Glauber dynamics of the Ising model with mixed couplings in a field on the breathing pyrochlore lattice

Every site of the breathing pyrochlore lattice (each site has 3 up-tetrahedron bonds and 3 down-tetrahedron bonds) has a spin + or −. A configuration's weight has a factor 2 per up-tetrahedron bond with equal spins, 5/6 per down-tetrahedron bond with equal spins and 3 per +. At rate 1 each site is redrawn given the rest. Bound the generator's least nonzero decay rate Δ, for all large periodic systems whose sides are multiples of 6 cells.

All bounds and ranges are rounded outwards (lower limits down, upper ones up). The percentage width comes from the printed bounds.

Dobrushin's bound. A one-site difference between two coupled copies heals at rate 1. It spreads to a neighbour no faster than its influence, the total variation by which it changes that neighbour's law. So Δ ≥ 1 − Σ influence. Throughout, outside neighbours are treated as independent, even if shared or adjacent, which only adds cases. A site's law, as one neighbour (the partner) changes, with one row for each value of its odds:
other neighbours | odds +:− without the partner | P(+) if the partner is +, − | influence (decimals rounded up)
up-tetrahedron bond (largest only):
up-tetrahedron +−, down-tetrahedron +++ | 125:72 | 125/161, 125/269 | 0.3118
up-tetrahedron +−, down-tetrahedron ++− | 5:2 | 5/6, 5/9 | 5/18
up-tetrahedron +−, down-tetrahedron +−− | 18:5 | 36/41, 9/14 | 135/574
up-tetrahedron +−, down-tetrahedron −−− | 648:125 | 1296/1421, 324/449 | 0.1905
up-tetrahedron −−, down-tetrahedron +++ | 125:288 | 125/269, 125/701 | 0.2864
up-tetrahedron −−, down-tetrahedron ++− | 5:8 | 5/9, 5/21 | 20/63
up-tetrahedron −−, down-tetrahedron +−− | 9:10 | 9/14, 9/29 | 135/406
up-tetrahedron −−, down-tetrahedron −−− | 162:125 | 324/449, 81/206 | 0.3284
down-tetrahedron bond (largest only):
up-tetrahedron ++−, down-tetrahedron ++ | 25:6 | 125/161, 5/6 | 55/966
up-tetrahedron ++−, down-tetrahedron +− | 6:1 | 5/6, 36/41 | 11/246
up-tetrahedron +−−, down-tetrahedron ++ | 25:24 | 125/269, 5/9 | 220/2421
up-tetrahedron +−−, down-tetrahedron +− | 3:2 | 5/9, 9/14 | 11/126
up-tetrahedron +−−, down-tetrahedron −− | 54:25 | 9/14, 324/449 | 495/6286
up-tetrahedron −−−, down-tetrahedron ++ | 25:96 | 125/701, 5/21 | 880/14721
up-tetrahedron −−−, down-tetrahedron +− | 3:8 | 5/21, 9/29 | 44/609
up-tetrahedron −−−, down-tetrahedron −− | 27:50 | 9/29, 81/206 | 495/5974
With the largest influences rounded up, 1 − (3·135/406 + 3·0.0909) is about −0.27, so it fails.

Pairs. Minus the generator is a sum H of projectors hₓ = 1 − (conditional average over site x), which commute unless adjacent, so H² ≥ H + Σ{h,h′} over bonds. Also {h,h′} ≥ −c(h + h′), with c the two sites' maximal correlation given the rest. The largest distinct values:
bond | their odds without each other | joint weights | c²
up-tetrahedron | 9:10, 9:10 | [[81,45], [45,100]] | 6075²/(126·145·126·145) = 18225/164836
down-tetrahedron | 25:24, 25:24 | [[625,720], [720,576]] | 158400²/(1345·1296·1345·1296) = 0.00826
So the largest c on each bond equals the largest influence, and this gains nothing on Dobrushin.

The coefficient of h may depend on the other sites, which h leaves alone. An exact check shows {h,h′} + ah + a′h′ ≥ 0 with these a, listed by the site's odds without its partner, for partner +, −:
up-tetrahedron bond: 125:18 → 0.3129, 0.0615; 2592:125 → 0.3051, −0.009; 125:72 → 0.3986, 0.2034; 648:125 → 0.3849, 0.0742; 125:288 → 0.4279, 0.3051; 162:125 → 0.4307, 0.226; 10:1 → 0.3061, 0.033; 72:5 → 0.3041, 0.0095; 18:5 → 0.3809, 0.1121; 5:2 → 0.3858, 0.1566; 5:8 → 0.4392, 0.2863; 9:10 → 0.4397, 0.2602
down-tetrahedron bond: 50:3 → 0.0181, 0.048; 864:25 → 0.0097, 0.0259; 216:25 → 0.0297, 0.0774; 54:25 → 0.0536, 0.138; 24:1 → 0.0134, 0.0356; 25:6 → 0.0448, 0.1139; 25:24 → 0.0528, 0.1308; 25:96 → 0.0259, 0.0678; 27:50 → 0.0408, 0.105; 6:1 → 0.0373, 0.096; 3:2 → 0.0549, 0.1378; 3:8 → 0.0332, 0.0858
Over its bonds, a site's a add up, for example, to 3·0.3041 + 0.0097 + 2·0.0356 = 0.9932 amid up-tetrahedron +++, down-tetrahedron +−−; 0.0615 + 2·0.3986 + 3·0.0448 = 0.9931 amid up-tetrahedron ++−, down-tetrahedron +++; 0.033 + 2·0.3858 + 0.1139 + 2·0.0373 = 0.9931 amid up-tetrahedron ++−, down-tetrahedron ++−; 0.0095 + 2·0.3809 + 0.0297 + 2·0.096 = 0.993 amid up-tetrahedron ++−, down-tetrahedron +−−; 2·0.2034 + 0.4279 + 3·0.0528 = 0.9931 amid up-tetrahedron +−−, down-tetrahedron +++; 2·0.1566 + 0.4392 + 0.1308 + 2·0.0549 = 0.993 amid up-tetrahedron +−−, down-tetrahedron ++−; 2·0.1121 + 0.4397 + 0.0536 + 2·0.1378 = 0.9931 amid up-tetrahedron +−−, down-tetrahedron +−−; 3·0.2863 + 0.0678 + 2·0.0332 = 0.9931 amid up-tetrahedron −−−, down-tetrahedron ++−. The largest possible sum is 0.9932, so Δ ≥ 0.0068.

Clusters. A semidefinite program shares the products in H² among the bonds and the connected sets of k sites, so that each set's Σb{h,h′} + Σah is ≥ 0 for every boundary. Then Δ ≥ 1 − Σa, summed over the sets that contain a site.
k | shapes | boundary cases | Δ ≥ (each a constant) | Δ ≥ (each a depends on the neighbours) | unknowns in the latter | seconds
2 | 2 | 156 | fails (≈ −0.27) | 0.00724 | 48 | 0.09
3 | 3 | 1692 | fails (≈ −0.032) | 0.184 | 185 | 3
Without the positive products of non-neighbours, k = 3 gives 0.184.

Upper bound. Δ ≤ ⟨H²⟩/⟨H⟩ for any test function. Take Σεₓuₓ, with u = 1, −1 on +, − and ε having phases in multiples of π/3 whose differences have mean cosine 1 on up-tetrahedron bonds and −1/3 on down-tetrahedron bonds (averaging over the pattern's symmetric images gives every such bond that mean). With dₓ = hₓuₓ, the ratio is 1 + 2Σ_bonds Re(ε*ε′)⟨dd′⟩/Σ_sites |ε|²⟨d²⟩. Each average lies between its extremes over all boundary conditions of a surrounding patch:
patch | ⟨d²⟩ | ⟨dd′⟩ up-tetrahedron | ⟨dd′⟩ down-tetrahedron | Δ ≤
10 sites (0.02 s) | 0.16 to 0.399 | −0.0901 to −0.0191 | 0.0028 to 0.0132 | 0.850
14 sites (0.04 s) | 0.167 to 0.395 | −0.0885 to −0.0212 | 0.0029 to 0.0131 | 0.832
20 sites (0.6 s) | 0.206 to 0.39 | −0.0869 to −0.0268 | 0.0031 to 0.0128 | 0.786
Per cell, the last is 1 + (−12·0.0268 − 4·0.0031)/(4·0.39). So 0.184 ≤ Δ ≤ 0.786, a width of 77% of the upper bound.